CH⁶⁺ at a bond length of 0.3, 3pσ state: a lower bound for an excited state, by cutting at its nodes

An electron moves around two fixed nuclei on the z axis: A, of charge 6, at z = −0.15, and B, of charge 1, at z = 0.15. Its distances are a from A and b from B. In atomic units, without the constant Coulomb energy between A and B,
  H = −∇²/2 + V, with V = −6/a − 1/b.
Use the prolate spheroidal coordinates λ = 10(a + b)/3 and μ = 10(a − b)/3, and let p = λ² − μ², so that λ ≥ 1, −1 ≤ μ ≤ 1 and V = 100μ/(3p) − 140λ/(3p). The eigenfunctions with angular momentum 0 about the axis can be taken to be a function of λ times a function of μ. E is the energy of the one with one node in λ and one node in μ, named here by its united-atom limit. Numerically, E ≈ −2.80834 (computed). The task is to prove E ≥ −2.812 without a basis set.

On functions of λ and μ, 0.045p(H + 2.812) acts as the sum of
  L = −(λ² − 1)∂²/∂λ² − 2λ∂/∂λ + 0.12654λ² − 2.1λ and
  M = −(1 − μ²)∂²/∂μ² + 2μ∂/∂μ + 1.5μ − 0.12654μ².
Let F be L's eigenvalue with one node, and G be M's with one node. If −2.812 is replaced by a higher energy, F + G falls, because p > 0, and it vanishes at E. So the claim is that F + G ≥ 0. Numerically F ≈ −2.11151 and G ≈ 2.11683, so the two lower bounds can afford to lose 0.00532 between them.

To bound an eigenvalue with n nodes, cut the range at any n points. Vanishing there is n conditions, so by the min–max principle the eigenvalue is at least the lowest of the pieces' own lowest eigenvalues, for functions that vanish at the cuts. Nothing is lost if the cuts are at the true nodes. By Barta's inequality, a piece's lowest eigenvalue is at least the infimum of w = Lφ/φ, or Mφ/φ, for any smooth φ that is positive inside it. Take φ to be exp(−S) times a factor that vanishes at the cuts, with separate coefficients in S on each piece. Each round works on one variable, and first tries moving its cuts, if any are free to move. If there are none, or that wins back too little of the loss, it adds a term instead. The terms to try are drawn at random from a short list, with some constants sized from the computed mean of λ on its outermost piece. They are judged by the total over the pieces, since moving the cuts can share out a gain. Optimized values are only computed. The losses come from the printed numbers, as does the final percentage, which is rounded up.

A hydrogen-like 3p orbital with this energy has its radial node at r ≈ 0.843. At that distance from the axis in the midplane, λ = √(1 + 400r²/9), so first cut at λ = 5.7.
On 1 ≤ λ ≤ 5.7, with φ = (5.7 − λ) exp(−αλ),
  w = −α²(λ² − 1) + (2α − 2.1)λ + 0.12654λ² − 2α(λ² − 1)/(5.7 − λ) + 2λ/(5.7 − λ).
The best choice is α ≈ 0.027, for which inf w ≈ −2.95.
On λ ≥ 5.7, with φ = (λ − 5.7) exp(−αλ),
  w = −α²(λ² − 1) + (2α − 2.1)λ + 0.12654λ² + 2α(λ² − 1)/(λ − 5.7) − 2λ/(λ − 5.7).
The best choice is α ≈ 0.270, for which inf w ≈ −2.53.

First cut μ at the node of the united atom's spherical harmonic, μ = 0.
On −1 ≤ μ ≤ 0, with φ = −μ exp(−αμ),
  w = 2α(1 − μ²)/μ + 2 − α²(1 − μ²) + (1.5 − 2α)μ − 0.12654μ².
The best choice is α ≈ 0.000, for which inf w ≈ 0.37.
On 0 ≤ μ ≤ 1, with φ = μ exp(−αμ),
  w = 2α(1 − μ²)/μ + 2 − α²(1 − μ²) + (1.5 − 2α)μ − 0.12654μ².
The best choice is α ≈ 0.165, for which inf w ≈ 2.98.

Round 1. The bounds lose 0.84 on F and 1.7 on G, so work on G. The lowest piece is −1 ≤ μ ≤ 0. A piece's level rises as it shrinks, so adjust the cut numerically, towards equal bounds. Rounded, the new cut is at μ = −0.3327, and inf w on the pieces is 2.11500 and 2.11485.

Round 2. The bounds lose 0.84 on F and 0.0020 on G, so work on F. An attempt to move the cut gains little. The piece whose bound is furthest below its own computed level is λ ≥ 5.7, where the best S is about 0.27λ, for which w is 15.64, −0.87, −2.52, 2.82 and 38.81 at λ = 6, 7.8, 11.3, 20.2 and 37.6. Try another term in S:
  term | inf w on each piece
  λ² | −2.599, −2.525
  1/(1 + λ) | −2.356, −1.768
  ln(λ) | −2.353, −1.573
On the unbounded piece, λ² or λ³ would send w to −∞, so neither is ever used there, and the last entry in such a row is just the old bound.
Keep ln(λ), which has the highest total, so that S = αλ + β ln(λ).

Round 3. The bounds lose 0.24 on F and 0.0020 on G, so work on F. The lowest piece is 1 ≤ λ ≤ 5.7. A piece's level rises as it shrinks, so adjust the cut numerically, towards equal bounds. Rounded, the new cut is at λ = 5.36, and inf w on the pieces is −2.179 and −2.187.

Round 4. The bounds lose 0.075 on F and 0.0020 on G, so work on F. An attempt to move the cut gains little. The piece whose bound is furthest below its own computed level is 1 ≤ λ ≤ 5.36, where the best S is about 0.2777λ − 0.61 ln(λ), for which w is −2.103, −2.130, −2.169, −1.842 and 1.242 at λ = 1.2, 2.2, 3.2, 4.1 and 5. Try another term in S:
  term | inf w on each piece
  1/λ | −2.106, −2.145
  λ² | −2.139, −2.187
  1/(1 + λ) | −2.176, −2.152
Keep 1/λ, which has the highest total, so that S = αλ + β ln(λ) + γ/λ.

Round 5. The bounds lose 0.033 on F and 0.0020 on G, so work on F. The lowest piece is λ ≥ 5.36. A piece's level rises as it shrinks, so adjust the cut numerically, towards equal bounds. Rounded, the new cut is at λ = 5.378, and inf w on the pieces is −2.1150 and −2.1147.

Round 6. The bounds lose 0.0035 on F and 0.0020 on G, so work on F. An attempt to move the cut gains little. The piece whose bound is furthest below its own computed level is 1 ≤ λ ≤ 5.378, where the best S is about 0.34525λ − 0.879 ln(λ) − 0.25/λ, for which w is −2.1099, −2.1112, −2.1149, −2.0957 and −1.8993 at λ = 1.2, 2.2, 3.2, 4.2 and 5. Try another term in S:
  term | inf w on each piece
  ln(10 + λ) | −2.1123, −2.1146
  1/(1 + λ) | −2.1118, −2.1145
  λ² | −2.1128, −2.1147
Keep 1/(1 + λ), which has the highest total, so that S = αλ + β ln(λ) + γ/λ + δ/(1 + λ).

Round 7. The bounds lose 0.0030 on F and 0.0020 on G, so work on F. The lowest piece is λ ≥ 5.378. A piece's level rises as it shrinks, so adjust the cut numerically, towards equal bounds. Rounded, the new cut is at λ = 5.3793, and inf w on the pieces is −2.11242 and −2.11234.

The bounds are now about −2.11242 and 2.11485, whose sum is safely positive. So it is enough to prove F ≥ −2.114 and G ≥ 2.114. On each piece, try subsets of the terms, and keep the fewest that leave room for rounding. Round their coefficients one at a time, optimizing the rest again. With these rounded coefficients, each piece's inequality is one for a polynomial on an interval, and is proved by Bernstein subdivision:
  1 ≤ λ ≤ 5.3793: φ = (5.3793 − λ) exp(−S) with S = 0.36λ − 1.01 ln(λ) − 0.23/λ − 0.5/(1 + λ) gives w ≥ −2.114
  λ ≥ 5.3793: φ = (λ − 5.3793) exp(−S) with S = 0.35557λ − 0.947 ln(λ) − 0.38/λ gives w ≥ −2.114
  −1 ≤ μ ≤ −0.3327: φ = (−0.3327 − μ) exp(−S) with S = 0.373μ gives w ≥ 2.114
  −0.3327 ≤ μ ≤ 1: φ = (0.3327 + μ) exp(−S) with S = 0.377μ gives w ≥ 2.114
Hence F + G ≥ 0, and E ≥ −2.812, which is within 0.14% of the computed E.